18 free fermions in a polyomino of 15 squares

· · A B · ·
C D E F G ·
· H I J K L
M N O · · ·

A to O are unit squares. Spinless fermions fill the lowest 18 levels λₙ of the continuum −∇² in their union, which has hard walls. Bound each level and the total energy. How evenly do they spread?

Bounds are rounded outwards (lower ones down, upper ones up). Gaps and percentages come from the printed bounds.

With area 15, the Li–Yau bound on the sum is 2π×18²/15 ≥ 135.7. Cutting the region into rectangles, and freeing each side that isn't entirely wall, lowers every level. A rectangle's levels are π² times the sum of (half-waves/length)² along x and y:

piece | size | hard on | levels/π²
AB | 2×1 | left, right, top | (1/2)² + (1/2)² = 1/2; 1 + (1/2)² = 5/4; too high: (1/2)² + (3/2)² = 5/2
C, M | 1×1 | left, bottom, top | (1/2)² + 1 = 5/4; too high: (3/2)² + 1 = 13/4
DEHINO | 2×3 | bottom | 0 + (1/6)² = 1/36; 0 + (1/2)² = 1/4; (1/2)² + (1/6)² = 5/18; (1/2)² + (1/2)² = 1/2; 0 + (5/6)² = 25/36; (1/2)² + (5/6)² = 17/18; 1 + (1/6)² = 37/36; 1 + (1/2)² = 5/4; too high: 0 + (7/6)² = 49/36
FJ | 1×2 | bottom | 0 + (1/4)² = 1/16; 0 + (3/4)² = 9/16; 1 + (1/4)² = 17/16; too high: 0 + (5/4)² = 25/16
GK | 1×2 | bottom, top | 0 + (1/2)² = 1/4; 0 + 1 = 1; 1 + (1/2)² = 5/4; too high: 1 + 1 = 2
L | 1×1 | right, bottom, top | (1/2)² + 1 = 5/4; too high: (3/2)² + 1 = 13/4

Hard partitions raise every level:

piece | size | levels/π²
AB | 2×1 | (1/2)² + 1 = 5/4; 1 + 1 = 2; too high: (3/2)² + 1 = 13/4
C, L | 1×1 | 1 + 1 = 2; too high: 1 + 2² = 5
DEFGHIJK | 4×2 | (1/4)² + (1/2)² = 5/16; (1/2)² + (1/2)² = 1/2; (3/4)² + (1/2)² = 13/16; (1/4)² + 1 = 17/16; (1/2)² + 1 = 5/4; 1 + (1/2)² = 5/4; (3/4)² + 1 = 25/16; (5/4)² + (1/2)² = 29/16; 1 + 1 = 2; (1/4)² + (3/2)² = 37/16; (1/2)² + (3/2)² = 5/2; (3/2)² + (1/2)² = 5/2; too high: (5/4)² + 1 = 41/16
MNO | 3×1 | (1/3)² + 1 = 10/9; (2/3)² + 1 = 13/9; 1 + 1 = 2; too high: (4/3)² + 1 = 25/9

Crouzeix–Raviart levels μₙ on triangles of diameter at most h give 1/λₙ ≤ 1/μₙ + (0.1893h)² (Liu). This proves λ₂₂ ≥ 24.5, which lets the Lehmann–Goerisch method turn 21 piecewise polynomial Ritz functions into lower bounds. Level by level, there are four lower bounds and two upper ones:

n | ≥ cut | ≥ enclosing 6×4 box | ≥ Liu | ≥ Lehmann | ≤ Ritz | ≤ partitioned
1 | 0.27 | 0.89 | 1.98 | 2.00477 | 2.00479 | 3.09
2 | 0.61 | 1.71 | 3.69 | 3.72266 | 3.72267 | 4.94
3 | 2.46 | 2.74 | 5.05 | 5.10523 | 5.10526 | 8.02
4 | 2.46 | 3.08 | 6.48 | 6.53924 | 6.53926 | 10.49
5 | 2.74 | 3.56 | 7.15 | 7.24774 | 7.24778 | 10.97
6 | 4.93 | 4.93 | 9.45 | 9.58648 | 9.58653 | 12.34
7 | 4.93 | 5.00 | 10.08 | 10.23292 | 10.23298 | 12.34
8 | 5.55 | 5.82 | 10.98 | 11.13244 | 11.13250 | 12.34
9 | 6.85 | 6.64 | 11.49 | 11.63239 | 11.63244 | 14.26
10 | 9.32 | 6.85 | 12.52 | 12.70905 | 12.70911 | 15.43
11 | 9.86 | 7.47 | 13.20 | 13.38342 | 13.38348 | 17.89
12 | 10.14 | 8.01 | 14.47 | 14.67710 | 14.67717 | 19.74
13 | 10.48 | 9.32 | 15.78 | 16.03970 | 16.03979 | 19.74
14 | 12.33 | 9.93 | 16.24 | 16.49626 | 16.49639 | 19.74
15 | 12.33 | 10.14 | 17.57 | 17.87226 | 17.87244 | 19.74
16 | 12.33 | 10.48 | 18.05 | 18.39444 | 18.39498 | 19.74
17 | 12.33 | 10.96 | 19.35 | 19.73919 | 19.73922 | 22.83
18 | 12.33 | 12.33 | 20.45 | 20.82827 | 20.82975 | 24.68

Below, bracketing sums the cut and partitioned columns, and the finer Liu row and the last row sum theirs. The other rows are separate runs. Rows with a polynomial degree use Lehmann–Goerisch and Ritz, on meshes that are plain or graded towards the re-entrant corners. Liu's totals are compared with the last upper bound.

method | size | total ≥ | total ≤ | gap/upper | time
bracketing | 7 and 5 pieces | 132 | 269 | 51% | –
Liu, h = 0.50 | 338 edges | 177.4 | – | 18% | 70 ms
Liu, h = 0.13 | 5672 edges | 213.9 | – | 1.6% | 0.9 s
degree 2 | 99 functions | no bound, as Ritz value 21 is 27.98 | 235.4 | – | 9 ms
degree 3 | 238 functions | 208 | 219 | 5.0% | 40 ms
degree 3, graded | 850 functions | 215.3 | 217.8 | 1.1% | 0.1 s
degree 5, graded | 4176 functions | 217.3435 | 217.3466 | 0.0014% | 0.5 s

A uniform gas would have 1.20 particles per unit area. The trial determinant has these densities, uncertified:

   ·    · 1.02 1.07    ·    ·
0.84 1.29 1.66 1.65 0.99    ·
   · 1.34 1.67 1.34 1.18 0.82
0.85 1.26 1.02    ·    ·    ·